An electron on a dipole of charges ±1 at a separation of 6: bounding the mean inverse distance from A from both sides by a moment bootstrap

An electron moves around two fixed point charges on the z axis: A, of charge 1, at z = −3, and B, of charge −1, at z = 3. Its distances are a from A and b from B. E is the ground-state energy. In atomic units, without the constant Coulomb energy between A and B,
  H = −∇²/2 + V, with V = 1/b − 1/a.
Take it as known from a trial state that E ≤ −0.335075. The trial state's other means are not bounds, however. The task is to bound the mean inverse distance from A in the exact state, without a basis set.

The configurations are |a − b| ≤ 6 ≤ a + b. Let c = (a² + b² − 36)/(2ab), the cosine of the angle between the directions to A and B. The lowest state is unique and has no nodes, so it is a function of a and b. With Δ = ∇²,
  |∇a|² = 1, |∇b|² = 1, ∇a·∇b = c, Δa = 2/a, Δb = 2/b.
The quantity to bound is the mean of O = 1/a. In the trial state, which comes from a large variational calculation, this mean is about 0.993 (computed).

Let ψ be the lowest state, ⟨X⟩ the mean of X with weight |ψ|², and g = ∇ ln ψ. For any function f, ⟨f(H − E)⟩ = 0, which after integrating by parts reads
  ⟨f|g|²/2 + f(V − E) − Δf/4⟩ = 0.
For any vector field Y, integrating by parts gives
  ⟨Y·g + div Y/2⟩ = 0,
where div(h∇v) = ∇h·∇v + hΔv. Here Y and ∇f must stay bounded near the charges, have no jumps, and grow at most like a power, so that no boundary term is left. The bootstrap keeps a few of these identities, forgets that they come from a wave function, and allows any probability distribution of the configuration and of g that satisfies them. The bound is the most extreme mean of any allowed distribution. An identity that this distribution already satisfies can't improve it alone. One that it violates may not either, if other distributions tie with it. To prove a bound, add the identities with multipliers, so that f and Y become sums. Completing the square in g gives
  ⟨f(V − E) − Δf/4 + div Y/2 − |Y|²/(2f)⟩ ≤ 0, provided that f ≥ 0.
As f ≥ 0, this stays true with E raised to −0.335075. Call the function in these brackets U. Then if O + U ≥ C everywhere, ⟨O⟩ ≥ C, and if O − U ≤ C everywhere, ⟨O⟩ ≤ C. “Proved” means that this was verified rigorously for all configurations by Bernstein subdivision. Proved bounds are rounded outwards. Limits are for ε → 0⁺, and a vanishing probability can still add to a mean that is large there. The distributions are rounded, so they meet even the kept identities only to within about 3% of their terms.

Each round scans a list of 26 simple identities (28 for the upper bound) for single additions, taking each f with its matching Y. It also looks for groups, by adding all the identities up to some degree and, if they gain, dropping the least useful in turn. It sets aside additions that gain too little, are numerically doubtful, or would bring more than 6 new identities or 14 in all. Of the rest it keeps the one with the largest estimate of ln(old gap/new gap)/(n + 1), even if another has a better bound. Here n is the number of identities added, and the gap is to the trial state's mean of O. Any other additions shown are picked afterwards, and only if their bounds are worse and don't nearly tie. The tests on the distributions also come afterwards, and play no part in the choice.

First the lower bound. Start with (1), (2) and (3):
  (1) f = 1: ⟨|g|²⟩/2 + ⟨1/b⟩ − ⟨1/a⟩ − E = 0.
  (2) Y = ∇a: ⟨∇a·g⟩ + ⟨1/a⟩ = 0.
  (3) Y = ∇b: ⟨∇b·g⟩ + ⟨1/b⟩ = 0.
With f = 2.96 and Y = 2∇a − 0.4∇b, ⟨O⟩ ≥ 0.55 is proved.

Round 1. Some of the candidate identities:
  (4) f = a: ⟨a|g|²⟩/2 − ⟨1/a⟩/2 − 1 + ⟨a/b⟩ − E⟨a⟩ = 0.
  (5) Y = a∇b: ⟨a∇b·g⟩ + ⟨a/b⟩ + ⟨c⟩/2 = 0.
  (6) Y = a∇a: ⟨a∇a·g⟩ + 3/2 = 0.
  (7) f = b: ⟨b|g|²⟩/2 − ⟨1/b⟩/2 + 1 − ⟨b/a⟩ − E⟨b⟩ = 0.
  (8) Y = b∇a: ⟨b∇a·g⟩ + ⟨b/a⟩ + ⟨c⟩/2 = 0.
  (9) Y = b∇b: ⟨b∇b·g⟩ + 3/2 = 0.
Adding identities to those kept so far would give (computed):
  (4), (5) and (6): ⟨O⟩ ≥ 0.96
  (7), (8) and (9): ⟨O⟩ ≥ 0.92
Keep (4), (5) and (6). Leaving one of them out would give, for example (computed):
  (4) and (5) alone: ⟨O⟩ ≥ 0.85
  (4) and (6) alone: ⟨O⟩ ≥ 0.85
With f = 6.847 + 1.503a and Y = (6.6 + 1.5a)∇a + (−0.1 − 0.27a)∇b, ⟨O⟩ ≥ 0.956 is proved.
The allowed distribution with the smallest ⟨O⟩ is about this one (computed), which no wave function has:
  probability 0.995 at a = 1.45, b = 6.15 (on the side of A), with g = −0.972∇a + 0.054∇b
  probability 0.005 at a = 0.02, b = 6.02 (on the axis, on the side of A), with g = −0.964∇a + 0.015∇b
  probability 0.14ε at a = 1/ε, b = 1/ε + 6 (far away, on the axis, on the side of A), with g = −0.998∇a + 0.18∇b

Round 2. Some of the candidate identities, tested on this distribution with E = −0.335075:
  (8) as above.
    Here the left side is −6.02 + 5.73 + 0.11 ≈ −0.18.
  (10) f = ab: ⟨ab|g|²⟩/2 − ⟨a/b⟩/2 − ⟨b/a⟩/2 + ⟨a⟩ − ⟨b⟩ − ⟨c⟩/2 − E⟨ab⟩ = 0.
    Here the left side tends to +∞.
  (11) Y = ab∇a: ⟨ab∇a·g⟩ + 3⟨b⟩/2 + ⟨ac⟩/2 = 0.
    Here the left side tends to −∞.
  (12) Y = ab∇b: ⟨ab∇b·g⟩ + 3⟨a⟩/2 + ⟨bc⟩/2 = 0.
    Here the left side tends to −∞.
  (13) f = a²: ⟨a²|g|²⟩/2 − 3/2 + ⟨a²/b⟩ − ⟨a⟩ − E⟨a²⟩ = 0.
    Here the left side tends to +∞.
  (14) Y = a²∇a: ⟨a²∇a·g⟩ + 2⟨a⟩ = 0.
    Here the left side tends to −∞.
  (15) Y = a²∇b: ⟨a²∇b·g⟩ + ⟨a²/b⟩ + ⟨ac⟩ = 0.
    Here the left side tends to −∞.
Adding identities to those kept so far would give (computed):
  (8): ⟨O⟩ ≥ 0.960
  (10), (11) and (12): ⟨O⟩ ≥ 0.985
  (13), (14) and (15): ⟨O⟩ ≥ 0.981
Keep (10), (11) and (12). Leaving one of them out would give, for example (computed):
  (10) and (11) alone: ⟨O⟩ ≥ 0.983
  (10) and (12) alone: ⟨O⟩ ≥ 0.983
With f = 3.22 + 0.71a + 0.195ab and Y = (3.16 + a + 0.15ab)∇a + (−0.183 − 0.05a + 0.009ab)∇b, ⟨O⟩ ≥ 0.9844 is proved.
The allowed distribution with the smallest ⟨O⟩ is about this one (computed), which no wave function has:
  probability 0.373 at a = 2.13, b = 6.86 (on the side of A), with g = −0.987∇a + 0.021∇b
  probability 0.31 at a = 1.215, b = 4.785 (between A and B, on the side of A), with g = −1.01∇a + 0.037∇b
  probability 0.24 at a = 1.42, b = 7.42 (on the axis, on the side of A), with g = −0.981∇a + 0.025∇b
  probability 0.077 at a = 0.2, b = 6.2 (on the axis, on the side of A), with g = −0.984∇a + 0.05∇b

Round 3. Some of the candidate identities, tested on this distribution with E = −0.335075:
  (16) Y = b²∇b: ⟨b²∇b·g⟩ + 2⟨b⟩ = 0.
    Here the left side is −16.8 + 12.6 ≈ −4.2.
  (17) Y = b²∇a: ⟨b²∇a·g⟩ + ⟨b²/a⟩ + ⟨bc⟩ = 0.
    Here the left side is −40.0 + 38.2 + 2.1 ≈ 0.3.
  (8) as above.
    Here the left side is −6.20 + 6.06 + 0.10 ≈ −0.04.
Adding identities to those kept so far would give (computed):
  (16): ⟨O⟩ ≥ 0.9882
  (17): ⟨O⟩ ≥ 0.9862
  (8): no gain (meaning under about 1% of what is left to gain)
Keep (16). With f = 0.8679 + 1.059a + 0.144ab and Y = (0.83 + 1.4a + 0.09ab)∇a + (−0.09 − 0.086a + 0.018ab − 0.0014b²)∇b, ⟨O⟩ ≥ 0.988 is proved.
The allowed distribution with the smallest ⟨O⟩ is about this one (computed), which no wave function has:
  probability 0.454 at a = 1.25, b = 6.16 (on the side of A), with g = −0.992∇a + 0.034∇b
  probability 0.31 at a = 2.27, b = 7.42 (on the side of A), with g = −0.97∇a + 0.01∇b
  probability 0.14 at a = 1.65, b = 4.35 (between A and B, on the side of A), with g = −1.04∇a + 0.035∇b
  probability 0.096 at a = 0.24, b = 6.04 (on the side of A), with g = −0.974∇a + 0.1∇b

Round 4. Some of the candidate identities, tested on this distribution with E = −0.335075:
  (9) as above.
    Here the left side is −1.51 + 1.50 ≈ −0.01.
  (13) as above.
    Here the left side is 1.31 − 1.50 + 0.42 − 1.53 + 0.90 ≈ −0.40.
  (14) as above.
    Here the left side is −2.65 + 3.05 ≈ 0.40.
  (15) as above.
    Here the left side is −0.824 + 0.419 + 0.408 ≈ 0.003.
  (7) as above.
    Here the left side is 3.04 − 0.08 + 1.00 − 6.04 + 2.11 ≈ 0.03.
  (8) as above.
    Here the left side is −6.18 + 6.04 + 0.10 ≈ −0.04.
Adding identities to those kept so far would give (computed):
  (9): ⟨O⟩ ≥ 0.9884
  (13), (14) and (15): ⟨O⟩ ≥ 0.9901
  (7), (8) and (9): ⟨O⟩ ≥ 0.9885
  (8): ⟨O⟩ ≥ 0.9883
Keep (13), (14) and (15). Leaving one of them out would give, for example (computed):
  (13) and (14) alone: ⟨O⟩ ≥ 0.9899
With f = 2.6206 + 1.378a − 0.03a² + 0.106ab and Y = (2.63 + 1.63a − 0.02a² + 0.06ab)∇a + (−0.112 − 0.173a − 0.01a² + 0.019ab − 0.0007b²)∇b, ⟨O⟩ ≥ 0.9899 is proved.

Now the upper bound. Start with (1), (2) and (3).
With f = 2.39 and Y = 3.4∇a − 0.15∇b, ⟨O⟩ ≤ 1.42 is proved.
The allowed distribution with the largest ⟨O⟩ is about this one (computed), which no wave function has:
  probability 0.55 at a = 1/ε + 6, b = 1/ε (far away, on the axis, on the side of B), with g = −1.42∇a + 0.063∇b
  probability 0.45 at a = 0.32, b = 5.68 (between A and B, on the side of A), with g = −1.42∇a + 0.063∇b

Round 1. Some of the candidate identities, tested on this distribution with E = −0.335075:
  (7) as above.
    Here the left side tends to +∞.
  (13) as above.
    Here the left side tends to +∞.
  (14) as above.
    Here the left side tends to −∞.
  (15) as above.
    Here the left side tends to −∞.
  (4) as above.
    Here the left side tends to +∞.
  (6) as above.
    Here the left side tends to −∞.
  (5) as above.
    Here the left side tends to −∞.
Adding identities to those kept so far would give (computed):
  (7): ⟨O⟩ ≤ 1.07
  (13), (14) and (15): ⟨O⟩ ≤ 1.12
  (4), (5) and (6): ⟨O⟩ ≤ 1.08
Keep (7). With f = 11.17 + 0.3b and Y = 14∇a − 0.3∇b, ⟨O⟩ ≤ 1.074 is proved.
The allowed distribution with the largest ⟨O⟩ is about this one (computed), which no wave function has:
  probability 0.84 at a = 1.05, b = 6.35 (on the side of A), with g = −1.07∇a + 0.023∇b
  probability 0.16 at a = 0.6, b = 5.4 (between A and B, on the side of A), with g = −1.09∇a + 0.023∇b

Round 2. Some of the candidate identities, tested on this distribution with E = −0.335075:
  (8) as above.
    Here the left side is −6.62 + 6.52 + 0.09 ≈ −0.01.
  (4) as above.
    Here the left side is 0.56 − 0.53 − 1.00 + 0.16 + 0.33 ≈ −0.48.
  (6) as above.
    Here the left side is −1.04 + 1.50 ≈ 0.46.
  (5) as above.
    Here the left side is −0.257 + 0.157 + 0.091 ≈ −0.009.
Adding identities to those kept so far would give (computed):
  (8): no gain
  (6): ⟨O⟩ ≤ 1.061
  (4), (5), (6) and (8): ⟨O⟩ ≤ 1.033
Keep (4), (5), (6) and (8). Leaving one of them out would give, for example (computed):
  (4), (6) and (8) alone: ⟨O⟩ ≤ 1.046
  (4), (5) and (8) alone: ⟨O⟩ ≤ 1.057
With f = 8.55 − 1.03a + 1.21b and Y = (10.3 − a + b)∇a + (0.18 − 0.14a)∇b, ⟨O⟩ ≤ 1.036 is proved.
The allowed distribution with the largest ⟨O⟩ is about this one (computed), which no wave function has:
  probability 0.622 at a = 1.74, b = 5.84 (on the side of A), with g = −1.04∇a + 0.0046∇b
  probability 0.25 at a = 1.24, b = 7.24 (on the axis, on the side of A), with g = −1.02∇a − 0.0004∇b
  probability 0.12 at a = 0.25, b = 5.75 (between A and B, on the side of A), with g = −1.04∇a − 0.0095∇b
  probability 0.008 at a = 3.9, b = 3.3 (on the side of B), with g = −1.14∇a + 0.043∇b
  probability 0.0083ε at a = 1/ε + 6, b = 1/ε (far away, on the axis, on the side of B), with g = 0.778∇b

Round 3. Some of the candidate identities, tested on this distribution with E = −0.335075:
  (18) f = b²: ⟨b²|g|²⟩/2 − 3/2 − ⟨b²/a⟩ + ⟨b⟩ − E⟨b²⟩ = 0.
    Here the left side tends to +∞.
  (17) as above.
    Here the left side tends to +∞.
  (16) as above.
    Here the left side tends to +∞.
  (9) as above.
    Here the left side is −1.31 + 1.50 ≈ 0.19.
  (19) f = a²b: ⟨a²b|g|²⟩/2 − ⟨a²/b⟩/2 − 3⟨b⟩/2 + ⟨a²⟩ − ⟨ab⟩ − ⟨ac⟩ − E⟨a²b⟩ = 0.
    Here the left side tends to +∞.
  (20) Y = a²b∇a: ⟨a²b∇a·g⟩ + 2⟨ab⟩ + ⟨a²c⟩/2 = 0.
    Here the left side tends to +∞.
  (21) Y = a²b∇b: ⟨a²b∇b·g⟩ + 3⟨a²⟩/2 + ⟨abc⟩ = 0.
    Here the left side tends to +∞.
  (13) as above.
    Here the left side tends to +∞.
  (14) as above.
    Here the left side tends to +∞.
  (15) as above.
    Here the left side tends to +∞.
Adding identities to those kept so far would give (computed):
  (16), (17) and (18): ⟨O⟩ ≤ 1.031
  (9): no gain
  (19), (20) and (21): ⟨O⟩ ≤ 1.030
  (9), (13), (14) and (16): ⟨O⟩ ≤ 1.020
  (13), (14) and (15): ⟨O⟩ ≤ 1.027
Keep (9), (13), (14) and (16). Leaving one of them out would give, for example (computed):
  (9), (13) and (14) alone: ⟨O⟩ ≤ 1.022
  (9), (13) and (16) alone: ⟨O⟩ ≤ 1.032
With f = 12.729 − 1.58a + 0.15b + 0.05a² and Y = (13.54 − 1.5a + 0.05b + 0.05a²)∇a + (−0.75 − 0.16a + 0.15b − 0.01b²)∇b, ⟨O⟩ ≤ 1.021 is proved.
One more round was tried, but did not end in a better proved bound.

Together, 0.9899 ≤ ⟨O⟩ ≤ 1.021.